Raising a lower bound a few operators at a time: 6 electrons in 5 orbitals of the cation C[SH+]N, with one electron removed

The cation CH₆NS⁺ (SMILES C[SH+]N). Bond lengths in Å: C–S 1.81; S–N 1.68. We keep 6 electrons in 5 localized RHF/cc-pVDZ orbitals, and freeze the other 28. Filled in the mean field: 1 = σ(S–N), 2 = σ(C–S), 3 = sp(N). Empty: 4 = σ*(S–N), 5 = σ*(C–S).

Let a_p and b_p remove an up and a down electron from orbital p, and E_pq = a_p†a_q + b_p†b_q. Then H = Σ h_pq E_pq + ½ Σ (pq|rs) (E_pq E_rs − δ_qr E_ps) is defined by these rounded integrals, with h_pq = h_qp and (pq|rs) = (qp|rs) = (rs|pq). Any others are set to zero. That can drop small repulsion integrals, apart from their mean field, which we add to h. With that and the rounding, this H is only a model of the active space. Energies are in millihartree.
h11 = −3387, h22 = −2806, h33 = −2928, h44 = −2495, h55 = −1949, h12 = −154, h13 = −209, h14 = 223, h15 = 36, h23 = −61, h24 = −93, h25 = 169, h34 = 67, h35 = −38, h45 = 76
(11|11) = 674, (11|22) = 356, (11|33) = 501, (11|44) = 563, (11|55) = 326, (22|22) = 623, (22|33) = 260, (22|44) = 355, (22|55) = 521, (33|33) = 710, (33|44) = 475, (33|55) = 246, (44|44) = 529, (44|55) = 326, (55|55) = 510
(12|12) = 13, (13|13) = 34, (14|14) = 142, (15|15) = 10, (24|24) = 15, (25|25) = 122, (34|34) = 30, (45|45) = 15
(11|12) = 23, (11|13) = 27, (11|14) = −69, (11|23) = 12, (11|24) = 24, (11|25) = −69, (11|34) = −24, (11|35) = 11, (11|45) = −22, (22|12) = 9, (22|13) = 17, (22|14) = 64, (22|15) = −22, (22|23) = −13, (22|24) = 13, (22|25) = 11, (22|34) = −14, (22|35) = −14, (22|45) = −12, (33|12) = 15, (33|13) = 34, (33|14) = −147, (33|23) = 10, (33|24) = 16, (33|25) = −26, (33|35) = 37, (33|45) = −21, (44|12) = 12, (44|13) = 16, (44|14) = −63, (44|24) = 12, (44|25) = −65, (44|34) = −16, (44|35) = 12, (44|45) = −12, (55|13) = 11, (55|14) = 51, (55|15) = −17, (55|23) = −11, (55|25) = 56, (55|34) = −13, (55|35) = −16
(12|15) = −9, (12|24) = 13, (12|25) = −9, (12|45) = −11, (13|14) = −10, (13|34) = −25, (14|15) = −8, (14|25) = −23, (14|35) = −15, (14|45) = 9, (15|24) = −10, (15|45) = 10, (23|25) = −8, (24|45) = −13

Here we take one electron away, and keep the same orbitals and geometry.

E₀ is the lowest energy of this finite-basis H for N↑ = 3 up and N↓ = 2 down electrons. Write u_p = a_p†a_p and d_p = b_p†b_p for the occupations. ⟨H⟩ is linear in the moments, the expectation values of normal-ordered products, which make up the reduced density matrices (RDMs). As H is real, we can take the state to be real, so that a product and its adjoint have the same moment. Minimizing ⟨H⟩ over all values of the moments that meet a chosen set of necessary conditions is a semidefinite program, and gives a lower bound (the variational 2-RDM method, or bootstrap).

The N-representability conditions that we impose are:
- Sum rules: ⟨(N↑ − 3)X⟩ = ⟨(N↓ − 2)X⟩ = 0, where X is 1, a_p†a_q or b_p†b_q.
- Box bounds: a product of occupations has a moment between 0 and 1, and any other moment is within ±0.5.
- ⟨A†A⟩ ≥ 0 for each single operator A that is a product of one or two creators or annihilators.
- The square O†O has ⟨O†O⟩ ≥ 0 for every real combination O of the operators in a chosen basis, so that their moment matrix ⟨A†B⟩ is positive semidefinite. It has a block for each way of changing N↑ and N↓: a†a (with b†b and 1), a†b, b†a, aa, ba, bb, a†a†, a†b†, b†b†, a, b, a† and b†. Complete blocks give the P (pair), Q (hole pair) and G (particle–hole) conditions.

This H is small enough to diagonalize, so we do that first. To make a trial state, we take the main kets of the exact lowest state, and optimize and round their amplitudes. This trial state, which we don't normalize, gives an upper bound. In its kets, pq creates the singlet pair a_p†b_q† + a_q†b_p†, pp creates a_p†b_p†, and a lone p creates a_p†.
ψ = 500|11 22 3⟩ − 143|22 33 1⟩ − 61|14 22 3⟩ − 40|11 55 3⟩ − 31|22 44 3⟩ + 24|11 24 3⟩ − 21|11 33 2⟩ + 20|11 22 4⟩ + 18|13 22 4⟩ − 17|11 25 3⟩ + 15|11 22 5⟩ + 13|22 33 4⟩ + 11|33 55 1⟩ + 8|25 33 1⟩ − 7|24 33 1⟩ − 5|11 44 3⟩ + 5|14 25 3⟩ − 4|12 45 3⟩ + 4|14 55 3⟩ − 3|11 33 5⟩ + 3|11 34 2⟩ − 3|22 35 1⟩ + 3|33 44 2⟩ + 3|44 55 3⟩ − 2|11 33 4⟩ − 2|11 55 4⟩ − 2|12 33 5⟩ − 2|12 44 3⟩ − 2|12 55 3⟩ − 2|22 44 5⟩ + 2|22 45 3⟩ − 2|25 33 4⟩ + 2|33 44 1⟩ − |13 55 4⟩
Its energy is U ≈ −11228.059, and its correlation energy, counted from the determinant of its most occupied natural orbitals, is 21. The orbitals hold 1.88, 1.98, 1.07, 0.05 and 0.02 electrons. By the gap we mean U minus the lower bound, and by a gain or loss a rise or fall of the lower bound. We also solve with complete blocks beforehand, and use that bound and E₀ to judge our progress and decide when to stop.

We start with the operators that come nearest to annihilating ψ, those whose ⟨A†A⟩ in ψ is under 0.7 times its average over all states with this number and spin:
Block a†a: all but the constant, u1, u2, u3, a4†a1, a4†a2, a4†a3, a5†a1, a5†a2, a5†a3, d1, d2, b3†b1, b3†b2, b4†b1, b4†b2, b5†b1 and b5†b2
Block a†b: all but a4†b1, a4†b2, a5†b1 and a5†b2
Block b†a: all but b3†a1, b3†a2, b3†a3, b4†a1, b4†a2, b4†a3, b5†a1, b5†a2 and b5†a3
Block aa: all but a2a1, a3a1 and a3a2
Block ba: all but b1a1, b2a1, b1a2, b2a2, b1a3 and b2a3
Block bb: all but b2b1 and b3b2
Block a†a†: all but a4†a5†
Block a†b†: all but a4†b3†, a4†b4†, a4†b5†, a5†b3†, a5†b4† and a5†b5†
Block b†b†: all but b3†b4†, b3†b5† and b4†b5†
Block a: a4, a5
Block b: b3, b4, b5
Block a†: a1†, a2†, a3†
Block b†: b1†, b2†
The bound is then −12145.

At each step we look for single operators or small groups that would rule out the current minimizer, and shortlist them, mainly by cheap estimates that use ψ. We try each candidate by solving again, and keep the one that raises the bound most per operator. Those that we show or work through are picked afterwards: the winner, and a sample that favours large gains and violations. Choices are made before rounding, and ties or very near ties are broken arbitrarily. Gains, losses and computed bounds follow from the rounded gaps, so a very small gain or loss shows as zero. Moments, matrix entries, weights and other diagnostics are each rounded from unrounded values, so they can disagree in the last digits, or show as zero when small. Numbers are computed in floating point unless they are called proved. Proved bounds are rounded outwards, and the windows between them come from the printed numbers, as do percentages. By the minimizer we mean the optimal moments, taken near their analytic centre if they aren't unique.

In tables, O combines the new operators, and perhaps some already in the basis, so that its square has a negative average at the minimizer.

Steps 1 to 7, showing only what we keep:
step | gap | add | O | ⟨O†O⟩ | in ψ | gain
1 | 917 | d2 | d2 + 0.8 a1†a4 − 0.8 b1†b3 + 0.8 b1†b4 − 0.8 b2†b3 | −2.2 | 0.35 | 461
2 | 456 | b4†b1 | a2†a5 + a3†a5 − 0.8 b4†b1 | −1.0 | 0.56 | 190
3 | 265.8 | b2a2 | b4a4 + b5a5 + 0.7 b2a2 | −0.92 | 0.37 | 128.6
4 | 137.2 | a4†a1 | a3†a5 + b1†b5 − 0.8 a4†a1 | −1.0 | 0.62 | 68.7
5 | 68.5 | a4†b1 | a2†b5 + a3†b3 + 0.8 a4†b1 | −1.0 | 0.51 | 33.3
6 | 35.2 | a5†a1 | b1†b5 − b2†b4 + 0.8 a5†a1 | −1.0 | 0.61 | 19.7
7 | 15.48 | a5†b5† | a2†b2† + 0.1 a5†b5† | −0.016 | 0.0006 | 4.61

The dual solution is a certificate: it writes ⟨H⟩ as the bound plus nonnegative terms, such as weighted squares. A term's slack is its value in ψ, so the slacks add up to the gap and show where the bound, or ψ, falls short. In a tight certificate, an operator's square can therefore have a large weight only if the operator nearly annihilates ψ. A certificate's split into squares isn't unique, so squares that we quote in different places can come from different splits. If a square averages to −v at the minimizer, forcing it up to zero should raise the bound by about kv²/2, where k is its stiffness. A new operator often gains more than that, since it allows other squares too. One extra solve gives the stiffness of every square: 1/k = gᵀ(∇²Φ)⁻¹g, where g is the gradient of that average with respect to the independent moments, and Φ = −μ Σ log det is the interior-point solver's barrier, summed over the blocks and scalar inequalities, at the central path's point with μ = gap/200.

Step 8. The gap is 10.87. We try 29 candidates, and show 6.
Terms with most slack, taking at most one from each block: the square of a1†a4 + 0.81 b1†b4 − 0.64 b2†b5 − 0.44 a2†a5 + … with weight 169 has 3.0; the square of b5a5 + 0.35 b4a4 + 0.35 b5a2 − 0.16 b2a5 + … with weight 320 has 0.9; the square of a2†b2† + 0.31 a1†b1† + 0.16 a3†b3† + 0.15 a3†b5† + … with weight 400 has 0.6.
The off-diagonal moments that lower the minimizer's energy most, relative to ψ, are ⟨a1†b1†b4a4⟩ = −0.077 (−0.055 in ψ; coefficient 284 in ⟨H⟩, counting every term with this moment), ⟨a2†b2†b5a5⟩ = −0.103 (−0.078 in ψ; coefficient 244 in ⟨H⟩), ⟨u3a1†a4⟩ = −0.119 (−0.139 in ψ; coefficient −244 in ⟨H⟩) and ⟨d1a2†a5⟩ = −0.002 (−0.028 in ψ; coefficient −138 in ⟨H⟩).
add | lowest eigenvector of the enlarged matrix | eigenvalue −v | eigenvector's square in ψ | k | kv²/2 | gain
1 | 0.4 d2 − 0.3 a1†a5 + 0.3 a1†a4 − 0.4 + … | −0.0053 | 0.0017 | 30000 | 0.42 | 0.89
a5†a2 | 0.7 b2†b5 − 0.5 b1†b4 − 0.2 a5†a4 + 0.1 a5†a2 + … | −0.013 | 0.0077 | 220 | 0.02 | 2.24
b2a1 | 0.5 b5a4 − 0.4 b2a4 + 0.4 b4a5 − 0.2 b2a1 + … | −0.017 | 0.0075 | 7400 | 1.1 | 1.73
a4†b3† | 0.5 a4†b1† + 0.5 a1†b2† − 0.4 a3†b1† + 0.2 a4†b3† + … | −0.018 | 0.0029 | 630 | 0.10 | 1.44
a4†b4† | 0.6 a1†b1† + 0.5 a2†b2† − 0.5 a1†b4† + 0.2 a4†b4† + … | −0.013 | 0.0016 | 7600 | 0.64 | 1.31
a5†b3† | 0.6 a5†b1† + 0.5 a5†b2† − 0.3 a2†b1† + 0.2 a5†b3† + … | −0.016 | 0.0035 | 21 | <0.01 | 0.88
We keep a5†a2, which moves an electron from σ(C–S) to σ*(C–S). To see why b2†b5 and a5†a2 go together, note that b2†b5|11 55 3⟩ = a5†a2|11 22 3⟩. These kets have amplitudes −40 and 500 in ψ, so they cancel in b2†b5 + 0.08 a5†a2. Its square averages to 0.0017 in ψ, against 0.0078 for b2†b5 alone.

Step 9. The gap is 8.63. We try 28 candidates, and show 9.
(a) The minimizer has ⟨a2†b2†b4a4⟩ = −0.05 (−0.01 in ψ; coefficient 30 in ⟨H⟩) and ⟨a1†b1†b4a4⟩ = −0.076 (−0.055 in ψ; coefficient 284 in ⟨H⟩). For A = a1†b4†, B = a1†b1†, C = a2†b2† and D = a4†b4†,
⟨A†A⟩ = 1 − ⟨u1⟩ − ⟨d4⟩ + ⟨u1d4⟩ = 0.017
⟨A†B⟩ = −⟨b1†b4⟩ + ⟨u1b1†b4⟩ = −0.0058, ⟨B†B⟩ = 1 − ⟨u1⟩ − ⟨d1⟩ + ⟨u1d1⟩ = 0.003
⟨A†C⟩ = ⟨a1†b4†b2a2⟩ = 0.000, ⟨B†C⟩ = ⟨a1†b1†b2a2⟩ = 0.001, ⟨C†C⟩ = 1 − ⟨u2⟩ − ⟨d2⟩ + ⟨u2d2⟩ = 0.009
⟨A†D⟩ = −⟨a1†a4⟩ + ⟨d4a1†a4⟩ = 0.132, ⟨B†D⟩ = ⟨a1†b1†b4a4⟩ = −0.076, ⟨C†D⟩ = ⟨a2†b2†b4a4⟩ = −0.052, ⟨D†D⟩ = 1 − ⟨u4⟩ − ⟨d4⟩ + ⟨u4d4⟩ = 0.95
So O = A − 0.9B − 0.6C − 0.2D has ⟨O†O⟩ = −0.020, against 0.0039 in ψ.
Adding a4†b4† would give the enlarged matrix the lowest eigenvalue −0.014, whose eigenvector's square has stiffness 5100, which suggests a gain of 0.50. It gains 1.58.
(b) The minimizer has ⟨d2⟩ = 0.972 (0.989 in ψ) and ⟨a2†b2†b4a4⟩ = −0.05 (−0.01 in ψ; coefficient 30 in ⟨H⟩). For A = a1†b2, B = a2†b4 and C = a4†b2,
⟨A†A⟩ = ⟨d2⟩ − ⟨u1d2⟩ = 0.016
⟨A†B⟩ = −⟨a1†b4†b2a2⟩ = 0.0004, ⟨B†B⟩ = ⟨d4⟩ − ⟨u2d4⟩ = 0.003
⟨A†C⟩ = −⟨d2a1†a4⟩ = 0.128, ⟨B†C⟩ = −⟨a2†b2†b4a4⟩ = 0.052, ⟨C†C⟩ = ⟨d2⟩ − ⟨u4d2⟩ = 0.95
So O = A + 0.8B − 0.2C has ⟨O†O⟩ = −0.011, against 0.0085 in ψ.
Adding a4†b2 would give eigenvalue −0.015 and stiffness 87, so we expect 0.01. It gains 1.24.
Gains from other candidates: u1 → 1.22; b4†b2 → 0.91; b2a1 → 1.07; b2b1 and b3b2 → 1.46; b3b2 → 0.22; a4†b3† → 1.50; b3†b4† → 0.77.
We keep a4†b4†, which puts a pair into σ*(S–N). Note that a1†b4†|14 22 3⟩ = −a4†b4†|11 22 3⟩ and a1†b4†|13 22 4⟩ = a4†b4†|11 22 3⟩. In ψ, |14 22 3⟩, |13 22 4⟩ and |11 22 3⟩ have amplitudes −61, 18 and 500, so they cancel in a1†b4† − 0.16 a4†b4†. Its square averages to 0.00063 in ψ, against 0.023 for a1†b4† alone. The new certificate has a4†b4† in the square of a1†b1† − 0.69 a1†b4† + 0.51 a2†b2† + 0.2 a4†b4† + …, with weight 129, and its cross terms with a4†b4† supply 51 of the coefficient 284 of ⟨a1†b1†b4a4⟩ in ⟨H⟩.

Step 10. The gap is 7.05. We try 26 candidates, and show 10.
Terms with most slack: the square of b1†b4 + 0.96 a1†a4 − 0.95 b2†b5 − 0.29 a2†a5 + … with weight 163 has 1.3; the square of a3†b2 − 0.77 a2†b4 + 0.74 a2†b1 + 0.66 a1†b2 + … with weight 60 has 0.5.
Off the diagonal, the energy is lowered most by ⟨a1†b1†b4a4⟩ = −0.069 (−0.055 in ψ; coefficient 284 in ⟨H⟩), ⟨a2†b2†b5a5⟩ = −0.090 (−0.078 in ψ; coefficient 244 in ⟨H⟩) and ⟨u3a1†a4⟩ = −0.128 (−0.139 in ψ; coefficient −244 in ⟨H⟩).
The minimizer has ⟨b2†b3⟩ = 0.056 (0.038 in ψ; coefficient −122 in ⟨H⟩) and ⟨d4⟩ = 0.0217 (0.0187 in ψ). For A = b1†b4†, B = b2†b4† and C = b3†b4†,
⟨A†A⟩ = 1 − ⟨d1⟩ − ⟨d4⟩ + ⟨d1d4⟩ = 0.0705
⟨A†B⟩ = −⟨b1†b2⟩ + ⟨d4b1†b2⟩ = 0.0079, ⟨B†B⟩ = 1 − ⟨d2⟩ − ⟨d4⟩ + ⟨d2d4⟩ = 0.014
⟨A†C⟩ = −⟨b1†b3⟩ + ⟨d4b1†b3⟩ = −0.254, ⟨B†C⟩ = −⟨b2†b3⟩ + ⟨d4b2†b3⟩ = −0.055, ⟨C†C⟩ = 1 − ⟨d3⟩ − ⟨d4⟩ + ⟨d3d4⟩ = 0.904
So O = A + 0.5B + 0.3C has ⟨O†O⟩ = −0.0056, against 0.0025 in ψ.
Adding b3†b4† would give eigenvalue −0.0051 and stiffness 28000, so we expect 0.36. It gains 0.58.
Other candidates:
add | eigenvector | −v | in ψ | k | kv²/2 | gain
u1 | 0.5 u1 − 0.4 d2 − 0.3 u5 − 0.3 a3†a4 + … | −0.0050 | 0.0021 | 17000 | 0.21 | 0.55
u3 | 0.5 d2 − 0.4 u3 + 0.4 b1†b4 + 0.4 a1†a4 + … | −0.0048 | 0.0018 | 33000 | 0.38 | 1.10
b3†b2 | 0.6 a1†a4 + 0.6 b1†b2 − 0.2 a1†a5 + 0.2 b3†b2 + … | −0.013 | 0.0064 | 46 | <0.01 | 0.76
a4†b2 | 0.5 a1†b3 + 0.4 a1†b2 + 0.4 a4†b3 − 0.2 a4†b2 + … | −0.010 | 0.0031 | 54 | <0.01 | 0.53
a5†b1 | 0.7 a5†b3 − 0.5 a2†b3 − 0.3 a2†b5 − 0.2 a5†b1 + … | −0.010 | 0.0008 | 170 | 0.01 | 0.36
b2a1 | 0.5 b4a5 − 0.5 b3a4 − 0.4 b2a4 − 0.1 b2a1 + … | −0.0085 | 0.0046 | 7900 | 0.29 | 0.68
b2b1, b3b2 | 0.7 b3b2 − 0.5 b3b1 + 0.3 b2b1 − 0.2 b4b3 + … | −0.011 | 0.0009 | 28 | <0.01 | 1.18
b3b2 | 0.7 b4b2 − 0.5 b5b1 + 0.4 b3b2 − 0.2 b3b1 + … | −0.0030 | 0.0032 | 28000 | 0.13 | 0.20
a4†b3† | 0.6 a4†b1† + 0.5 a1†b2† − 0.4 a3†b1† + 0.3 a4†b3† + … | −0.017 | 0.0021 | 230 | 0.03 | 1.17
We keep a4†b3†, which puts a pair into sp(N) and σ*(S–N). Note that a4†b1†|22 33 1⟩ = a4†b3†|11 22 3⟩. These kets have amplitudes −143 and 500 in ψ, so they cancel in a4†b1† + 0.29 a4†b3†. Its square averages to 0.015 in ψ, against 0.086 for a4†b1† alone. The new certificate has a4†b3† in the square of a4†b1† − 0.42 a3†b1† − 0.41 a1†b1† + 0.33 a4†b3† + …, with weight 121, and its cross terms with a4†b3† supply −80 of the coefficient −418 of ⟨b1†b3⟩ in ⟨H⟩.

Step 11. The gap is 5.88. We try 30 candidates, and show 7.
The minimizer has ⟨a1†b2†b4a5⟩ = 0.05 (0.01 in ψ; coefficient −20 in ⟨H⟩) and ⟨a2†b1†b5a4⟩ = 0.033 (0.007 in ψ; coefficient −20 in ⟨H⟩). For A = a1†b4, B = a2†b5, C = a4†b1 and D = a5†b2,
⟨A†A⟩ = ⟨d4⟩ − ⟨u1d4⟩ = 0.0053
⟨A†B⟩ = −⟨a1†b5†b4a2⟩ = −0.0033, ⟨B†B⟩ = ⟨d5⟩ − ⟨u2d5⟩ = 0.009
⟨A†C⟩ = −⟨a1†b1†b4a4⟩ = 0.065, ⟨B†C⟩ = −⟨a2†b1†b5a4⟩ = −0.033, ⟨C†C⟩ = ⟨d1⟩ − ⟨u4d1⟩ = 0.88
⟨A†D⟩ = −⟨a1†b2†b4a5⟩ = −0.053, ⟨B†D⟩ = −⟨a2†b2†b5a5⟩ = 0.088, ⟨C†D⟩ = −⟨a4†b2†b1a5⟩ = 0.00, ⟨D†D⟩ = ⟨d2⟩ − ⟨u5d2⟩ = 0.98
So O = A − 0.7B − 0.1C + 0.1D has ⟨O†O⟩ = −0.0076, against 0.0024 in ψ.
Adding a5†b2 would give eigenvalue −0.0087 and stiffness 470, so we expect 0.02. It gains 0.64.
Other candidates:
add | eigenvector | −v | in ψ | k | kv²/2 | gain
u3 | 0.5 d2 + 0.4 d5 − 0.4 u3 + 0.4 b1†b4 + … | −0.0031 | 0.0013 | 62000 | 0.30 | 0.65
b5†b2 | 0.7 a2†a5 − 0.5 a1†a4 − 0.3 b1†b4 + 0.1 b5†b2 + … | −0.0054 | 0.0017 | 130 | <0.01 | 0.87
a5†b1 | 0.8 a5†b3 − 0.3 a2†b3 + 0.2 a1†b5 − 0.2 a5†b1 + … | −0.011 | 0.0010 | 62 | <0.01 | 0.48
b2a1 | 0.6 b4a5 + 0.5 b5a4 + 0.4 b4a1 − 0.1 b2a1 + … | −0.0042 | 0.0029 | 18000 | 0.16 | 0.35
a5†b3† | 0.6 a5†b1† + 0.5 a5†b2† − 0.5 a2†b2† + 0.2 a5†b3† + … | −0.011 | 0.0031 | 130 | 0.01 | 0.59
b3†b4†, b3†b5†, b4†b5† | 0.6 b1†b4† − 0.5 b1†b5† + 0.5 b2†b4† − 0.3 b2†b5† + … | −0.0039 | 0.0021 | 2600 | 0.02 | 0.34
We keep b5†b2, which moves an electron from σ(C–S) to σ*(C–S). Note that a2†a5|11 55 3⟩ = b5†b2|11 22 3⟩. These kets have amplitudes −40 and 500 in ψ, so they cancel in a2†a5 + 0.08 b5†b2. Its square averages to 0.0018 in ψ, against 0.0080 for a2†a5 alone.

Step 12. The gap is 5.01. We try 29 candidates.
Off the diagonal, the energy is lowered most by ⟨a1†b1†b4a4⟩ = −0.066 (−0.055 in ψ; coefficient 284 in ⟨H⟩), ⟨u3a1†a4⟩ = −0.131 (−0.139 in ψ; coefficient −244 in ⟨H⟩) and ⟨a2†b2†b5a5⟩ = −0.086 (−0.078 in ψ; coefficient 244 in ⟨H⟩).
As a check, we then solve for each operator not yet in block a†a, with these gains: the constant → 0.20; u1 → 0.28; u2 → 0.39; u3 → 0.62; a4†a2 → 0.20; a4†a3 → 0.15; a5†a3 → 0.43; d1 → 0.20; b3†b1 → 0.34; b3†b2 → 0.47; b4†b2 → 0.38; b5†b1 → 0.16.
And for each not yet in block a†b: a4†b2 → 0.22; a5†b1 → 0.47; a5†b2 → 0.53.
And for each not yet in block b†a: b3†a1 → 0.14; b3†a2 → 0.01; b3†a3 → 0.02; b4†a1 → 0.23; b4†a2 → 0.02; b4†a3 → 0.01; b5†a1 → 0.04; b5†a2 → 0.14; b5†a3 → 0.00.
And for each not yet in block ba: b1a1 → 0.16; b2a1 → 0.33; b1a2 → 0.06; b1a3 → 0.19; b2a3 → 0.32.
And for each not yet in block bb: b2b1 → 0.07; b3b2 → 0.13.
And for each not yet in block a†a†: a4†a5† → 0.44.
And for each not yet in block a†b†: a4†b5† → 0.10; a5†b3† → 0.60; a5†b4† → 0.49.
And for each not yet in block b†b†: b3†b4† → 0.19; b3†b5† → 0.00; b4†b5† → 0.00.
The best of these is also the best of our candidates. We keep u3, which counts the up electrons in sp(N). Note that d2|11 22 3⟩ = u3|11 22 3⟩. So this ket of ψ is annihilated by d2 − u3. Its square averages to 0.015 in ψ, against 1.0 for d2 alone. The new certificate has u3 in the square of d5 + 0.98 b1†b4 + 0.96 a1†a4 + 0.88 d2 − 0.69 u3 + …, with weight 87.

Step 13. The gap is 4.39. We try 30 candidates, and show 7.
Slack in each block or other part of the certificate, leaving out any that rounds to zero: a†a 2.01, a†b 0.60, b†a 0.09, ba 0.65, bb 0.11, a†a† 0.20, a†b† 0.73.
(a) The minimizer has ⟨u5⟩ = 0.013 (0.009 in ψ) and ⟨b1†b2⟩ = −0.0036 (−0.0051 in ψ; coefficient −308 in ⟨H⟩). For A = a5†b2†, B = a5†b1† and C = a5†b3†,
⟨A†A⟩ = 1 − ⟨u5⟩ − ⟨d2⟩ + ⟨u5d2⟩ = 0.0050
⟨A†B⟩ = −⟨b1†b2⟩ + ⟨u5b1†b2⟩ = 0.0035, ⟨B†B⟩ = 1 − ⟨u5⟩ − ⟨d1⟩ + ⟨u5d1⟩ = 0.0850
⟨A†C⟩ = −⟨b2†b3⟩ + ⟨u5b2†b3⟩ = −0.0423, ⟨B†C⟩ = −⟨b1†b3⟩ + ⟨u5b1†b3⟩ = −0.256, ⟨C†C⟩ = 1 − ⟨u5⟩ − ⟨d3⟩ + ⟨u5d3⟩ = 0.916
So O = A + 0.6B + 0.2C has ⟨O†O⟩ = −0.0019, against 0.0040 in ψ.
Adding a5†b3† would give eigenvalue −0.0085 and stiffness 16, so we expect less than 0.01. It gains 0.41.
(b) The minimizer has ⟨a1†b2†b4a5⟩ = 0.05 (0.01 in ψ; coefficient −20 in ⟨H⟩) and ⟨a2†b1†b5a4⟩ = 0.033 (0.007 in ψ; coefficient −20 in ⟨H⟩). For A = a1†b4, B = a2†b5, C = a4†b1 and D = a5†b2,
⟨A†A⟩ = ⟨d4⟩ − ⟨u1d4⟩ = 0.0053
⟨A†B⟩ = −⟨a1†b5†b4a2⟩ = −0.0031, ⟨B†B⟩ = ⟨d5⟩ − ⟨u2d5⟩ = 0.0082
⟨A†C⟩ = −⟨a1†b1†b4a4⟩ = 0.064, ⟨B†C⟩ = −⟨a2†b1†b5a4⟩ = −0.033, ⟨C†C⟩ = ⟨d1⟩ − ⟨u4d1⟩ = 0.88
⟨A†D⟩ = −⟨a1†b2†b4a5⟩ = −0.047, ⟨B†D⟩ = −⟨a2†b2†b5a5⟩ = 0.084, ⟨C†D⟩ = −⟨a4†b2†b1a5⟩ = 0.00, ⟨D†D⟩ = ⟨d2⟩ − ⟨u5d2⟩ = 0.98
So O = A − 0.8B − 0.1C + 0.1D has ⟨O†O⟩ = −0.0068, against 0.0018 in ψ.
Adding a5†b2 would give eigenvalue −0.0072 and stiffness 110, so we expect less than 0.01. It gains 0.49.
Gains from other candidates: u2 → 0.26; a5†b1 → 0.30; b3†a2, b4†a1 and b5†a2 → 0.56; b4†a1 and b5†a2 → 0.47; b2a1 → 0.28.
We keep a5†b2, which moves an electron from σ(C–S) to σ*(C–S) and flips its spin.

Step 14. The gap is 3.90. We try 30 candidates, and show 10.
add | eigenvector | −v | in ψ | k | kv²/2 | gain
a4†a2 | 0.4 a1†a2 + 0.4 a3†a5 − 0.4 a3†a2 − 0.1 a4†a2 + … | −0.0032 | 0.0027 | 22000 | 0.11 | 0.28
a5†a3 | 0.5 a1†a4 + 0.4 b1†b4 + 0.4 a5†a4 − 0.07 a5†a3 + … | −0.0032 | 0.0024 | 16000 | 0.08 | 0.50
b4†b2 | 0.4 a3†a5 + 0.4 b1†b3 + 0.4 b4†b3 − 0.06 b4†b2 + … | −0.0020 | 0.0017 | 55000 | 0.11 | 0.27
a5†b1 | 0.8 a5†b3 + 0.3 a1†b5 − 0.3 a1†b3 − 0.2 a5†b1 + … | −0.0086 | 0.0010 | 19 | <0.01 | 0.45
b4†a1 | 0.9 b1†a4 + 0.3 b3†a4 + 0.2 b2†a4 − 0.07 b4†a1 + … | −0.0012 | 0.00056 | 160000 | 0.12 | 0.17
b4†a1, b5†a2 | 0.8 b1†a4 − 0.4 b2†a5 + 0.2 b3†a4 + 0.2 b2†a4 + … | −0.0039 | 0.0010 | 24000 | 0.18 | 0.37
b1a1 | 0.6 b3a1 − 0.6 b5a5 + 0.3 b3a5 − 0.2 b1a1 + … | −0.0059 | 0.00051 | 6900 | 0.12 | 0.24
b2a3 | 0.9 b2a5 − 0.3 b3a4 − 0.3 b5a4 − 0.06 b2a3 + … | −0.0022 | 0.0012 | 64000 | 0.15 | 0.36
a4†a5† | 0.6 a1†a3† − 0.5 a2†a5† − 0.3 a3†a5† − 0.1 a4†a5† + … | −0.0043 | 0.0016 | 21000 | 0.19 | 0.45
a5†b3† | 0.6 a5†b2† + 0.5 a5†b1† − 0.4 a1†b1† + 0.2 a5†b3† + … | −0.0057 | 0.0022 | 43 | <0.01 | 0.38
We keep a5†a3, which moves an electron from sp(N) to σ*(C–S).

Step 15. The gap is 3.40. We try 29 candidates, and show 8.
Terms with most slack: the square of a1†a4 + 0.78 a5†a4 − 0.69 a2†a1 + 0.58 a2†a4 + … with weight 38 has 0.36; the square of a1†b1† + 0.84 a2†b2† + 0.73 a4†b1† + 0.65 a3†b4† + … with weight 89 has 0.35; the square of b2a5 + 0.46 b5a5 − 0.1 b3a5 − 0.1 b4a4 + … with weight 292 has 0.25.
Off the diagonal, the energy is lowered most by ⟨a1†b1†b4a4⟩ = −0.063 (−0.055 in ψ; coefficient 284 in ⟨H⟩), ⟨a2†b2†b5a5⟩ = −0.083 (−0.078 in ψ; coefficient 244 in ⟨H⟩), ⟨b2†b4⟩ = 0.045 (0.039 in ψ; coefficient −186 in ⟨H⟩) and ⟨u3a1†a4⟩ = −0.134 (−0.139 in ψ; coefficient −244 in ⟨H⟩).
add | eigenvector | −v | in ψ | k | kv²/2 | gain
u2 | 0.5 u2 − 0.3 u3 + 0.3 d5 + 0.3 b1†b4 + … | −0.0025 | 0.00075 | 56000 | 0.18 | 0.52
a5†b1 | 0.7 a5†b3 + 0.3 a1†b5 + 0.3 a3†b3 − 0.2 a5†b1 + … | −0.0079 | 0.00090 | 4600 | 0.14 | 0.40
b4†a1 | 0.9 b1†a4 + 0.3 b3†a4 + 0.2 b2†a4 − 0.07 b4†a1 + … | −0.0011 | 0.00055 | 160000 | 0.10 | 0.15
b5†a2 | 0.8 b1†a4 − 0.5 b2†a5 + 0.2 b3†a4 + 0.07 b5†a2 + … | −0.0022 | 0.00094 | 29000 | 0.07 | 0.13
b1a1 | 0.6 b3a1 − 0.6 b5a5 + 0.3 b3a5 − 0.2 b1a1 + … | −0.0055 | 0.00042 | 7400 | 0.11 | 0.26
b2a3 | 0.9 b2a5 − 0.3 b3a4 + 0.2 b5a5 − 0.06 b2a3 + … | −0.0018 | 0.00076 | 87000 | 0.14 | 0.33
b2b1, b3b2 | 0.8 b3b2 − 0.4 b3b1 − 0.2 b5b3 + 0.2 b2b1 + … | −0.0045 | 0.00046 | 11000 | 0.11 | 0.37
b3†b4† | 0.9 b1†b4† + 0.3 b2†b4† + 0.3 b3†b4† − 0.1 b1†b3† + … | −0.00091 | 0.0011 | 68000 | 0.03 | 0.05
We keep u2, which counts the up electrons in σ(C–S).

Step 16. The gap is 2.881. We try 30 candidates, and show 7.
Slack by part: a†a 1.15, a†b 0.45, b†a 0.06, ba 0.44, bb 0.12, a†a† 0.08, a†b† 0.58.
add | eigenvector | −v | in ψ | k | kv²/2 | gain
b3†b1 | 0.6 d3 + 0.4 b2†b5 − 0.3 u5 − 0.2 b3†b1 + … | −0.0041 | 0.0015 | 5000 | 0.042 | 0.415
b3†b2 | 0.6 a2†a5 − 0.4 b1†b2 − 0.3 d2 − 0.2 b3†b2 + … | −0.0046 | 0.0021 | 15000 | 0.16 | 0.419
b5†b1 | 0.6 b5†b3 − 0.5 a1†a5 + 0.3 a2†a5 − 0.2 b5†b1 + … | −0.0059 | 0.0012 | 9100 | 0.16 | 0.299
a5†b1 | 0.8 a5†b3 + 0.4 a1†b5 − 0.3 a2†b5 − 0.2 a5†b1 + … | −0.0071 | 0.00078 | 7500 | 0.19 | 0.319
b1a1 | 0.6 b5a5 − 0.6 b3a1 + 0.2 b1a1 + 0.2 b4a1 + … | −0.0055 | 0.00036 | 8600 | 0.13 | 0.297
a5†b3† | 0.6 a2†b2† − 0.5 a5†b2† − 0.5 a5†b1† − 0.2 a5†b3† + … | −0.0048 | 0.0019 | 14000 | 0.16 | 0.305
b3†b4† | 0.9 b1†b4† + 0.3 b2†b4† + 0.3 b3†b4† − 0.1 b1†b3† + … | −0.00092 | 0.0011 | 72000 | 0.030 | 0.054
We keep b3†b2, which moves an electron from σ(C–S) to sp(N).

Step 17. The gap is 2.462. We try 29 candidates, and show 8.
Terms with most slack: the square of u3 − 0.99 a1†a4 + 0.73 a2†a5 − 0.7 u2 + … with weight 76 has 0.38; the square of a1†b1† + 0.97 a2†b2† + 0.47 a3†b4† + 0.44 a1†b4† + … with weight 105 has 0.20; the square of a1†b4 − 0.73 a2†b5 + 0.33 a4†b3 + 0.31 a1†b1 + … with weight 149 has 0.16.
Off the diagonal, the energy is lowered most by ⟨a1†b1†b4a4⟩ = −0.061 (−0.055 in ψ; coefficient 284 in ⟨H⟩), ⟨b2†b4⟩ = 0.044 (0.039 in ψ; coefficient −186 in ⟨H⟩), ⟨u3a1†a4⟩ = −0.1358 (−0.1389 in ψ; coefficient −244 in ⟨H⟩) and ⟨a2†b2†b5a5⟩ = −0.0806 (−0.0779 in ψ; coefficient 244 in ⟨H⟩).
add | eigenvector | −v | in ψ | k | kv²/2 | gain
1 | 0.5 u5 + 0.4 d2 + 0.2 b1†b2 − 0.6 + … | −0.00082 | 0.00051 | 440000 | 0.15 | 0.500
a4†a3 | 0.5 b1†b3 − 0.4 u3 − 0.4 b2†b5 − 0.06 a4†a3 + … | −0.00071 | 0.00063 | 69000 | 0.017 | 0.070
b5†b1 | 0.6 b5†b3 − 0.5 a1†a5 + 0.3 a2†a5 − 0.2 b5†b1 + … | −0.0041 | 0.0014 | 12000 | 0.10 | 0.201
a5†b1 | 0.7 a5†b3 + 0.4 a1†b5 − 0.3 a2†b5 − 0.2 a5†b1 + … | −0.0056 | 0.00089 | 6000 | 0.094 | 0.193
b4†a1 | 0.9 b1†a4 + 0.3 b3†a4 − 0.2 b5†a5 − 0.08 b4†a1 + … | −0.00091 | 0.00055 | 150000 | 0.062 | 0.102
b1a1 | 0.6 b5a5 − 0.6 b3a1 + 0.3 b1a1 + 0.2 b4a1 + … | −0.0046 | 0.00031 | 9200 | 0.10 | 0.248
b2a3 | 0.9 b2a5 + 0.3 b5a5 − 0.1 b4a4 − 0.05 b2a3 + … | −0.0011 | 0.00039 | 210000 | 0.13 | 0.230
b2b1 | 0.6 b4b1 + 0.4 b5b3 + 0.4 b5b2 − 0.05 b2b1 + … | −0.00046 | 0.00078 | 130000 | 0.014 | 0.041
We keep the constant.

Step 18. The gap is 1.962. We try 28 candidates, and show 13.
(a) For A = a2†b2, B = a3†b2 and C = a4†b2,
⟨A†A⟩ = ⟨d2⟩ − ⟨u2d2⟩ = 0.0033
⟨A†B⟩ = −⟨d2a2†a3⟩ = 0.00082, ⟨B†B⟩ = ⟨d2⟩ − ⟨u3d2⟩ = 0.0031
⟨A†C⟩ = −⟨d2a2†a4⟩ = −0.0493, ⟨B†C⟩ = −⟨d2a3†a4⟩ = −0.0450, ⟨C†C⟩ = ⟨d2⟩ − ⟨u4d2⟩ = 0.96
So O = A + B + 0.1C has ⟨O†O⟩ = −0.0012, against 0.0014 in ψ.
Adding a4†b2 would give eigenvalue −0.0019 and stiffness 58000, so we expect 0.10. It gains 0.186.
(b) The minimizer has ⟨a1†b1†b4a4⟩ = −0.059 (−0.055 in ψ; coefficient 284 in ⟨H⟩) and ⟨u4d1⟩ = 0.0262 (0.0258 in ψ). For A = b1†a4, B = b3†a4, C = b1†a3 and D = b4†a1,
⟨A†A⟩ = ⟨u4⟩ − ⟨u4d1⟩ = 0.00597
⟨A†B⟩ = −⟨u4b1†b3⟩ = −0.00624, ⟨B†B⟩ = ⟨u4⟩ − ⟨u4d3⟩ = 0.0286
⟨A†C⟩ = ⟨a3†a4⟩ − ⟨d1a3†a4⟩ = 0.0113, ⟨B†C⟩ = −⟨a3†b3†b1a4⟩ = −0.0097, ⟨C†C⟩ = ⟨u3⟩ − ⟨u3d1⟩ = 0.090
⟨A†D⟩ = −⟨a1†b1†b4a4⟩ = 0.0594, ⟨B†D⟩ = −⟨a1†b3†b4a4⟩ = 0.017, ⟨C†D⟩ = −⟨a1†b1†b4a3⟩ = −0.002, ⟨D†D⟩ = ⟨u1⟩ − ⟨u1d4⟩ = 0.958
So O = A + 0.2B − 0.1C − 0.07D has ⟨O†O⟩ = −0.00048, against 0.00045 in ψ.
Adding b4†a1 would give eigenvalue −0.00094 and stiffness 170000, so we expect 0.075. It gains 0.105.
Gains from other candidates: b3†b1 → 0.150; b4†b2 → 0.119; b5†b1 → 0.179; a5†b1 → 0.103; b1a1 → 0.133; b2a1 → 0.046; b1a3 → 0.016; b2a3 → 0.056; b2b1 → 0.021; b2b1 and b3b2 → 0.142; a5†b4† → 0.042.
We keep a4†b2, which moves an electron from σ(C–S) to σ*(S–N) and flips its spin.

Step 19. The gap is 1.776. We try 29 candidates, and show 9.
Slack by part: a†a 0.98, a†b 0.28, b†a 0.04, ba 0.17, bb 0.03, a†a† 0.04, a†b† 0.24.
Terms with most slack: the square of u5 + 0.97 u2 + 0.57 d2 − 1.42 + … with weight 264 has 0.33; the square of a2†b2 + 0.87 a1†b4 − 0.84 a2†b5 − 0.62 a4†b4 + … with weight 88 has 0.11.
(a) The minimizer has ⟨a1†b3†b5a5⟩ = 0.0026 (0.0001 in ψ; coefficient 0 in ⟨H⟩), ⟨a1†b1†b5a5⟩ = −0.0048 (0.000 in ψ; coefficient 20 in ⟨H⟩), ⟨u1d1⟩ = 0.886, ⟨u1d3⟩ = 0.0755, ⟨u2d2⟩ = 0.98, ⟨u5d5⟩ = 0.0066, ⟨u1b1†b3⟩ = 0.254, ⟨a1†b1†b2a2⟩ = 0.002, ⟨a1†b3†b2a2⟩ = 0.001 and ⟨a2†b2†b5a5⟩ = −0.079. For O = b5a5 − 0.7 b3a1 + 0.2 b1a1 + 0.1 b2a2,
⟨O†O⟩ = ⟨u5d5⟩ + 0.49⟨u1d3⟩ + 0.04⟨u1d1⟩ + 0.01⟨u2d2⟩ − 1.4⟨a1†b3†b5a5⟩ + 0.4⟨a1†b1†b5a5⟩ + 0.2⟨a2†b2†b5a5⟩ − 0.28⟨u1b1†b3⟩ − 0.14⟨a1†b3†b2a2⟩ + 0.04⟨a1†b1†b2a2⟩ = 0.0888 (diagonal) − 0.0925 (cross terms) = −0.0037, against 0.0014 in ψ.
Adding b1a1 would give eigenvalue −0.0047 and stiffness 8900, so we expect 0.10. It gains 0.169.
(b) The minimizer has ⟨a1†b3†b5a5⟩ = 0.0026 (0.0001 in ψ; coefficient 0 in ⟨H⟩) and ⟨a1†b1†b5a5⟩ = −0.005 (0.000 in ψ; coefficient 20 in ⟨H⟩). For A = a1†a5, B = b5†b3 and C = b5†b1,
⟨A†A⟩ = ⟨u5⟩ − ⟨u1u5⟩ = 0.0011
⟨A†B⟩ = ⟨a1†b3†b5a5⟩ = 0.0026, ⟨B†B⟩ = ⟨d3⟩ − ⟨d3d5⟩ = 0.0760
⟨A†C⟩ = ⟨a1†b1†b5a5⟩ = −0.0048, ⟨B†C⟩ = ⟨b1†b3⟩ − ⟨d5b1†b3⟩ = 0.256, ⟨C†C⟩ = ⟨d1⟩ − ⟨d1d5⟩ = 0.903
So O = A − 0.7B + 0.2C has ⟨O†O⟩ = −0.0028, against 0.0015 in ψ.
Adding b5†b1 would give eigenvalue −0.0041 and stiffness 9700, so we expect 0.082. It gains 0.211.
Gains from other candidates: a4†a3 → 0.042; a5†b1 → 0.135; b3†a2 → 0.012; b1a3 → 0.028; b2b1 and b3b2 → 0.138; a4†b5† → 0.026; a5†b4† → 0.047.
We keep b5†b1, which moves an electron from σ(S–N) to σ*(C–S).

Steps 20 to 22, showing only what we keep:
step | gap | add | O | ⟨O†O⟩ | in ψ | gain
20 | 1.565 | b3†b1 | a2†a5 + 0.8 d3 − 0.2 b3†b1 + 0.08 b5†b2 + 0.04 d2 − 0.04 b3†b2 | −0.0027 | 0.0015 | 0.159
21 | 1.406 | b4†a1, b5†a2 | b2†a5 − 0.7 b1†a4 − 0.1 b5†a2 + 0.06 b4†a1 | −0.0021 | 0.0014 | 0.135
22 | 1.271 | b1a1 | b5a5 + 0.45 b4a1 − 0.4 b3a1 + 0.18 b1a1 + 0.08 b2a2 | −0.00058 | 0.00037 | 0.062

With 23 operators added, the bound is −11229.268 and the gap is 1.209. We stop here, because little is left to gain in this way.

To judge what completing one block would gain, we can add up kv²/2 over the negative eigenvectors that it would have at the last minimizer:
block | lowest eigenvalue | Σ kv²/2 | gain
a†a | −0.0010 | 0.048 | 0.105
a†b | −0.00075 | 0.020 | 0.052
b†a | −0.0013 | 0.021 | 0.075
aa | 0.0002 | 0 | 0.000
ba | −0.00083 | 0.039 | 0.095
bb | −0.00034 | 0.007 | 0.015
a†a† | −0.000085 | 0.001 | 0.005
a†b† | −0.00082 | 0.047 | 0.105
b†b† | 0.0004 | 0 | 0.000
Completing every block, which gives all of P, Q and G, would leave a gap of 0.902. Adding the T1 and T2 conditions as well, ⟨O†O + OO†⟩ ≥ 0 for every cubic O, would leave 0.122.

The sum-of-squares certificate for the conditions that we chose, rounded to rational numbers and verified in exact arithmetic, proves E₀ ≥ −11229.268. These are some of its main squares:
weight | operator | slack
437 | b2†b5 + 0.5 a2†a5 + 0.3 u5 − 0.46 + … | 0.05
421 | a1†a4 + 0.61 b1†b4 − 0.37 u3 + 0.34 + … | 0.09
319 | u5 + 0.97 u2 + 0.55 d2 − 1.63 + … | 0.25
179 | a1†b1† − 0.54 a4†b1† + 0.29 a3†b1† + 0.23 a3†b4† + … | 0.02
96 | b1†b4 − 0.62 d3 − 0.56 d2 + 0.9 + … | 0.03
68 | a4†b1† + 0.44 a3†b4† + 0.3 a4†b3† − 0.28 a5†b2† + … | 0.03
Since b2†b5 takes an electron from the nearly empty σ*(C–S), it nearly annihilates ψ, and its square averages to only 0.0078 there.

With the trial state, we have proved −11229.268 ≤ E₀ ≤ −11228.059, a window of 1.209, or 5.8% of ψ's correlation energy. Our earlier diagonalization gave E₀ ≈ −11228.181, so the lower bound is off by 1.087 and the upper by 0.122.